Bound states of a tree with five attractive vertices and two leads

The wires are BC of length 1; AD, CF, EG, FI of length 2; AB, BE, EH, GJ, HK of length 3. Half-infinite leads start at A and C. A continuous ψ has the energy ∫ψ′² + Σαψ(vertex)², with α = −2 at A, D and I; α = −1 at H and K; α = 0 at B, C and E; α = 1 at F, G and J. Count the levels λ = −κ² below the continuum, and bound them.

Bounds on λ and κ are rounded outwards (lower ones down, upper ones up), and for the supersolution κ coth κℓ is rounded down and κ/sinh κℓ up. Percentages and factors come from the printed bounds, and are rounded up.

For given vertex values, named after the vertices, the least energy is approached with ψ linear on the wires and nearly constant on the leads:

−7A²/6 + 5B²/3 + 3C²/2 − 3D²/2 + 7E²/6 + 2F² + 11G²/6 − H²/3 − 3I²/2 + 4J²/3 − 2K²/3 − 2AB/3 − AD − 2BC − 2BE/3 − CF − EG − 2EH/3 − FI − 2GJ/3 − 2HK/3
= −(3/2)(D + A/3)² − (A + B/3)² − (3/2)(I + F/3)² + (13/6)(F − 3C/13)² + (18/13)(C − 13B/18)² + (19/18)(B − 6E/19)² + (4/3)(J − G/4)² + (7/4)(G − 2E/7)² + (733/798)(E − 266H/733)² − (333/733)(H + 733K/999)² − (1265/2997)K².

With five negative squares, there are exactly five negative levels.

Cutting every wire at its midpoint lowers all levels, and forcing ψ = 0 at a vertex's neighbours raises the lowest. Either way, each attractive vertex is left at the centre of a star, whose κ solves one equation.

vertex | cut star | pinned star
A | κ[1 + tanh(κ) + tanh(3κ/2)] = 2, κ ≤ 0.801 | κ[1 + coth(2κ) + coth(3κ)] = 2, κ ≥ 0.618
D, I | κ[tanh(κ)] = 2, κ ≤ 2.066 | κ[coth(2κ)] = 2, κ ≥ 1.99
H | κ[2 tanh(3κ/2)] = 1, κ ≤ 0.661 | κ[2 coth(3κ)] = 1, κ ≥ 0.429
K | κ[tanh(3κ/2)] = 1, κ ≤ 1.082 | κ[coth(3κ)] = 1, κ ≥ 0.994

So −4.27 ≤ λ₁ ≤ −3.96.

For given vertex values, the least energy plus κ²∫ψ² is a quadratic form. Its matrix Q has the diagonal α + κ×(leads) + Σκ coth κℓ and the off-diagonals −κ/sinh κℓ. At κ = 2.01, (κ coth κℓ, κ/sinh κℓ) is (2.083, 0.549) for ℓ = 1; (2.011, 0.073) for ℓ = 2; (2.010, 0.010) for ℓ = 3. Rounded down and applied to (1, 1, 1, 20, 1, 1, 1, 1, 7, 1, 1), Q gives

A: 4.031×1 − 0.010×1 − 0.073×20 = 2.561
B: 6.103×1 − 0.010×(1 + 1) − 0.549×1 = 5.534
C: 6.104×1 − 0.549×1 − 0.073×1 = 5.482
D: 0.011×20 − 0.073×1 = 0.147
E: 6.031×1 − 0.010×(1 + 1) − 0.073×1 = 5.938
F: 5.022×1 − 0.073×(1 + 7) = 4.438
G: 5.021×1 − 0.073×1 − 0.010×1 = 4.938
H: 3.020×1 − 0.010×(1 + 1) = 3
I: 0.011×7 − 0.073×1 = 0.004
J: 3.010×1 − 0.010×1 = 3
K: 1.010×1 − 0.010×1 = 1

Such a positive vector with no negative row (a supersolution) makes Q positive semidefinite, so λ₁ ≥ −4.0401. In general Q has one negative pivot for each level below −κ². Take the pivots from A to K.

At κ = 2.001 they are 4.00, 6.08, 6.03, 0.0010, 6.00, 5.00, 5.00, 3.00, 0.0013, 3.00, 1.00, and at 1.999 the negative ones are D's −0.0010 and I's −0.00073, so −4.0041 ≤ λ₁ ≤ −3.9960.
At κ = 2 they are 4.00, 6.07, 6.03, 2.8×10⁻⁹, 6.00, 5.00, 5.00, 3.00, 0.00027, 3.00, 1.00, and at 1.999 the negative ones are D's −0.0010 and I's −0.00073, so −4.0000 ≤ λ₂ ≤ −3.9960.
At κ = 1.005 they are 1.06, 3.33, 3.15, −1.03, 3.06, 3.06, 3.03, 1.02, −0.983, 2.01, 0.00024, and at 1.004 the negative ones are D's −1.0, I's −0.98 and K's −0.00079, so −1.0101 ≤ λ₃ ≤ −1.0080.
At κ = 0.578 they are −0.102, 2.78, 2.07, 0.017, 1.61, 2.11, 2.22, 0.201, −1.37, 1.60, −0.606, and at 0.577 the negative ones are A's −0.10, D's −0.0081, I's −1.4 and K's −0.60, so −0.3341 ≤ λ₄ ≤ −0.3329.
At κ = 0.368 they are −0.586, 2.09, 1.54, −1.08, 1.46, 2.04, 1.90, −0.138, −1.52, 1.42, 0.0046, and at 0.367 the negative ones are A's −0.59, D's −1.1, H's −0.14, I's −1.5 and K's −0.00067, so −0.13543 ≤ λ₅ ≤ −0.13468.

Against those upper bounds, κ² of the deepest cut stars overstates the binding energies by at most 6.9%, 6.9%, 17%, 93% and a factor of 3.3, and the supersolution, with κ set just above the numerical ground state's, overstates the first by at most 1.2%.